Free energy of the Ising antiferromagnet on the square lattice with axial second neighbours

The infinite square lattice with axial second neighbours has a site at each integer (x,y). Sites that differ by (1,0) or (0,1) share a bond of type 1, and those that differ by (2,0) share a bond of type 2. Each site has a spin + or −, and δᵢⱼ is 1 for equal spins and 0 otherwise. The Boltzmann weight has a factor (4/5)^δᵢⱼ for each bond of type 1 and (2/3)^δᵢⱼ for each bond of type 2. Up to a shift of the energy's zero, that is H = −ΣJσᵢσⱼ with βJ₁ = −0.112 and βJ₂ = −0.203. Z sums these weights on a box of N sites with free boundaries. Bound p = lim (ln Z)/N, which is −βf per site.

Bounds are rounded outwards (lower ones down, upper ones up). Gaps and percentages come from the printed numbers.

The best product state found is uniform. By Gibbs–Bogoliubov, p is at least any state's entropy plus its mean log weight, here ln 2 + ln(4/5) + (1/2) ln(2/3), so p ≥ 0.2672.

Order the sites by y, then x, and write the weight as a product of one factor W per site, which depends on that site and on a few earlier ones, its shield. Summing over the last site turns its W into a number R(shield), and so on backwards, so each site multiplies Z by between min R and max R. Moving a positive factor from some sites in one W to their translates in another leaves p unchanged, and can make R more even. Site 0 is the origin, and its shield is the first k of 1, 2, … = (−1,0), (−2,0), (0,−1), (2,−1), (1,−1), (3,−1), (4,−1), (5,−1), (6,−1), (−3,0), (−4,0), (7,−1), (8,−1). Shield states are listed up to reversing all spins.

With nothing moved, only the sites that interact with site 0 matter.
W = (4/5)^(δ₀₁ + δ₀₃) · (2/3)^δ₀₂, so R(+++) = 32/75 + 1 = 107/75, R(++−) = R(+−−) = 8/15 + 4/5 = 4/3, R(+−+) = 16/25 + 2/3 = 98/75.
Hence 98/75 ≤ e^p ≤ 107/75, and 0.267 ≤ p ≤ 0.356.

At k = 3, move factors from 1,2 to 0,1.
W = (4/5)^(δ₀₁ + δ₀₃) · (2/3)^δ₀₂ · (19/18)^(δ₀₁ − δ₁₂), so R(+++) = 0.427 + 0.947 = 1.374, R(++−) = 0.533 + 0.758 = 1.291, R(+−+) = 0.6756 + 0.6667 ≈ 1.342, R(+−−) = 0.8444 + 0.5333 ≈ 1.378.
Hence, rounding outwards, 1.291 ≤ e^p ≤ 1.378, and 0.255 ≤ p ≤ 0.321.

At k = 4, move factors from 1,2 to 0,1 and 2,3 to 0,4.
W = (4/5)^(δ₀₁ + δ₀₃) · (2/3)^δ₀₂ · (24/23)^(δ₀₁ − δ₁₂) · (21/20)^(δ₀₄ − δ₂₃), so R(++++) = 1.339, R(+++−) = 1.365, R(++−+) = 0.560 + 0.767 = 1.327, R(++−−) = 1.338, R(+−++) = 0.701 + 0.667 = 1.368, R(+−+−) = 1.368, R(+−−+) = 1.343, R(+−−−) = 1.328.
Hence, rounding outwards, 1.326 ≤ e^p ≤ 1.368, and 0.282 ≤ p ≤ 0.314.

At k = 6, move factors from 1,2 to 0,1; 1,3 to 0,5; 2,3 to 0,4 and 2,5 to 0,6.
W = (4/5)^(δ₀₁ + δ₀₃) · (2/3)^δ₀₂ · (27/26)^(δ₀₁ − δ₁₂) · (52/51)^(δ₀₅ − δ₁₃) · (24/23)^(δ₀₄ − δ₂₃) · (132/133)^(δ₀₆ − δ₂₅). The 32 sums run from R(++++−−) = 0.418 + 0.916 = 1.334 to R(+++−−+) = 0.398 + 0.963 = 1.361.
Hence, rounding outwards, 1.334 ≤ e^p ≤ 1.361, and 0.288 ≤ p ≤ 0.309.

Next, arbitrary moved factors are optimized for each side separately, the lower one by a local search. The upper bound is then the Markov entropy decomposition, which replaces the entropy per site by that of a site given its shield. Gaps are relative to Δ = p − 0.2673, the gain over uniformly random states, which is 0.0313 at the midpoint of the best bounds.
k | shield states | p ≥ | p ≤ | gap/Δ | time
3 | 4 | 0.276 | 0.320 | 141% | 0.07 s
4 | 8 | 0.285 | 0.309 | 77% | 0.08 s
5 | 16 | 0.2946 | 0.3026 | 26% | 0.07 s
6 | 32 | 0.2946 | 0.3026 | 26% | 0.07 s
7 | 64 | 0.2975 | 0.2997 | 7.0% | 0.1 s
9 | 256 | 0.2980 | 0.2992 | 3.8% | 0.2 s
11 | 1,024 | 0.29831 | 0.29889 | 1.9% | 0.7 s
13 | 4,096 | 0.29847 | 0.29873 | 0.83% | 16 s

Adding (4,−1) at k = 7 divides the gap by 3.6, while adding (3,−1) at k = 6 doesn't change it to the digits shown. The Bethe approximation, 0.3001, lies 4.4% of Δ above the best upper bound. At k = 9, the upper bound is 0.356 with nothing moved, no better with one-site factors, 0.2993 with pairs, no better with triples and 0.2992 with four-site factors, as with all factors.

The local distribution that attains the k = 13 upper bound has, uncertified, ⟨δᵢⱼ⟩ = 0.450 on type 1 and ⟨δᵢⱼ⟩ = 0.401 on type 2, against 0.500 and 0.500 in the product state. With the weight (2/3)^(δᵢⱼ) changed to w^(δᵢⱼ), w = 40/63 gives p ≤ 0.27947 and w = 7/10 gives p ≤ 0.31859. As p is convex in ln w, with slope ⟨δᵢⱼ⟩ on type 2, chords to p ≥ 0.29847 prove 0.389 ≤ ⟨δᵢⱼ⟩ ≤ 0.413, averaged over bonds of type 2.